Ising model on the chain: how to share the energy among clusters

The infinite chain has a site at every integer x, and R is the distance between two sites. Each site has a spin σ = ±1, and H = Σ J σᵢσⱼ − Σ h σᵢ, counting each pair once, with couplings labelled by symmetry class.

class | R² | example | pairs per site
1 | 1 | 0 to 1 | 1
3 | 9 | 0 to 3 | 1
4 | 16 | −3 to 1 | 1

Bound the ground-state energy per site, E₀, for (J₁, J₃, J₄, h) = (5, 1, 1, 9), (4, 1, 1, 9) and (8, 6, 4, 15).

Lower bounds given as decimals are rounded down. Gaps come from the printed bounds.

With spatial averages M = ⟨σ⟩ and C = ⟨σᵢσⱼ⟩, the energy per site is E = J₁C₁ + J₃C₃ + J₄C₄ − hM. If a cluster's energy ε averages to E over its symmetry images, then E₀ ≥ min ε. Equal shares divide each coefficient by the number of such terms in the cluster. Optimized shares, from a linear program, move weight between terms that are congruent under the lattice's symmetries. Consistent marginals also allow differences of congruent products that are not in H, which average to zero too. Every bound is checked exactly on all states. The clusters need not be nested, and a site's letter also stands for its value.

sites | cluster | terms in M, C₁, C₃, C₄ | states up to symmetry
4 | a at −3, b at 0, c at 1, d at 4 | 4, 1, 2, 2 | 10
5 | a at −1, b at 0, c at 1, d at 2, e at 3 | 5, 4, 2, 1 | 20
7 | a at −2, b at −1, c at 0, d at 1, e at 2, f at 3, g at 4 | 7, 6, 4, 3 | 72
8 | a at −3, b at −2, c at −1, d at 0, e at 1, f at 2, g at 3, k at 4 | 8, 7, 5, 4 | 136
11 | a at −4, b at −3, c at −2, d at −1, e at 0, f at 1, g at 2, k at 3, l at 4, m at 5, o at 6 | 11, 10, 8, 7 | 1056

The 5-site cluster can be checked by hand. The table below lists its states up to symmetry, with their sums of the terms in M, C₁, C₃, C₄, and their energies.
For (5, 1, 1, 9), equal shares for (M, C₁, C₃, C₄) are (−9/5, 5/4, 1/2, 1), which gives ε₁ ≥ −34/5. Adding (3/10)(a + e) − (3/10)(b + d) + (7/20)(ab + de) − (7/20)(bc + cd) + (1/10)(abd + bde) − (1/10)(acd + bce), which averages to 0, gives ε₁′ ≥ −26/5.
For (4, 1, 1, 9), equal shares are (−9/5, 1, 1/2, 1), which gives ε₂ ≥ −29/5. Adding (2/35)(a + e) − (2/35)(b + d) + (1/10)(ab + de) − (1/10)(bc + cd) + (3/14)(abd + bde) − (3/14)(acd + bce), which averages to 0, gives ε₂′ ≥ −33/7.
For (8, 6, 4, 15), equal shares are (−3, 2, 3, 4), which gives ε₃ ≥ −13. Adding (1/2)(ab + de) − (1/2)(bc + cd) + (3/4)(abd + bde) − (3/4)(acd + bce), which averages to 0, gives ε₃′ ≥ −10.

abcde | sums of its terms | 20ε₁ | 5ε₁′ | 10ε₂ | 35ε₂′ | ε₃ | 2ε₃′
+++++ | 5, 4, 2, 1 | −40 | −10 | −30 | −105 | 3 | 6
++++− | 3, 2, 0, −1 | −78 | −26 | −44 | −165 | −9 | −20
+++−+ | 3, 0, 0, 1 | −88 | −20 | −44 | −165 | −5 | −13
+++−− | 1, 2, −2, −1 | −26 | −2 | −18 | −41 | −9 | −13
++−++ | 3, 0, 2, 1 | −68 | −8 | −34 | −75 | 1 | 12
++−+− | 1, −2, 0, −1 | −106 | −26 | −48 | −165 | −11 | −20
++−−+ | 1, 0, 0, 1 | −16 | −2 | −8 | −39 | 1 | −1
++−−− | −1, 2, −2, −1 | 46 | 14 | 18 | 55 | −3 | −7
+−++− | 1, −2, 2, −1 | −86 | −26 | −38 | −155 | −5 | −15
+−+−+ | 1, −4, −2, 1 | −136 | −26 | −58 | −165 | −13 | −20
+−+−− | −1, −2, 0, −1 | −34 | −2 | −12 | −31 | −5 | −8
+−−+− | −1, −2, 2, −1 | −14 | −6 | −2 | 1 | 1 | 3
+−−−+ | −1, 0, −2, 1 | 36 | 8 | 18 | 57 | 1 | −2
+−−−− | −3, 2, 0, −1 | 138 | 34 | 64 | 221 | 9 | 16
−+++− | 1, 0, −2, 1 | −36 | −22 | −18 | −85 | −5 | −14
−++−− | −1, 0, 0, 1 | 56 | 12 | 28 | 109 | 7 | 17
−+−+− | −1, −4, −2, 1 | −64 | −24 | −22 | −115 | −7 | −20
−+−−− | −3, 0, 0, 1 | 128 | 30 | 64 | 235 | 13 | 29
−−+−− | −3, 0, 2, 1 | 148 | 42 | 74 | 243 | 19 | 36
−−−−− | −5, 4, 2, 1 | 320 | 80 | 150 | 525 | 33 | 66

For (5, 1, 1, 9), take σ = −1 only where x ≡ 0, 2 mod 5 (5-site cell). Its moments (M, C₁, C₃, C₄) are (1/5, −3/5, 1/5, −3/5), so E₀ ≤ −26/5. The table gives a lowest state of each cluster under equal shares, and its lower bounds. Gaps, in brackets, are relative to the ordering energy (a uniformly random configuration’s energy minus this one’s), 26/5. An entry “same” repeats the bound to its left.

sites | lowest state | equal | optimized | marginals
4 | ++−+ | −19/2 (83%) | −16/3 (2.6%) | same
5 | +−+−+ | −34/5 (31%) | −16/3 (2.6%) | −26/5
7 | +−+−+−+ | −44/7 (21%) | −26/5 | same
8 | +−++−+−+ | −857/140 (18%) | −26/5 | same
11 | ++−+−++−+−+ | −453/77 (13%) | −26/5 | same

So E₀ = −26/5. On 4 sites equal shares pick ++−+, which, averaged over the cluster's symmetries, gives ⟨b⟩ = 0 but ⟨a⟩ = 1, although these are congruent. On 5 sites optimized shares still allow ++++− (1/3), ++−+− (1/3) and +−+−+ (1/3), which give ⟨acd⟩ = −1/3 but ⟨abd⟩ = 1/3.

For (4, 1, 1, 9), take σ = −1 only where x ≡ 0, 2 mod 7 (7-site cell). Its moments are (3/7, −1/7, −1/7, −1/7), so E₀ ≤ −33/7. Gaps, in brackets, are relative to the ordering energy, 33/7.

sites | lowest state | equal | optimized | marginals
4 | ++−+ | −17/2 (80%) | −5 (6.1%) | same
5 | +−+−+ | −29/5 (23%) | −5 (6.1%) | −33/7
7 | ++−+−++ | −116/21 (17%) | −33/7 | same
8 | +−++−+−+ | −757/140 (15%) | −33/7 | same
11 | ++−+−++−+−+ | −5.284 (12%) | −33/7 | same

So E₀ = −33/7.

For (8, 6, 4, 15), take σ = −1 only where x ≡ 0 mod 2 (2-site cell). Its moments are (0, −1, −1, 1), so E₀ ≤ −10. Gaps, in brackets, are relative to the ordering energy, 10.

sites | lowest state | equal | optimized | marginals
4 | ++−+ | −31/2 (55%) | −11 (10%) | same
5 | +−+−+ | −13 (30%) | −11 (10%) | −10
7 | +−+−+−+ | −85/7 (21%) | −10 | same
8 | ++−+−+−+ | −1549/140 (11%) | −10 | same
11 | +−+−+−+−+−+ | −125/11 (14%) | −10 | same

So E₀ = −10.

The linear programs for the two largest clusters took 0.08 s on 8 sites and 5 s on 11 sites.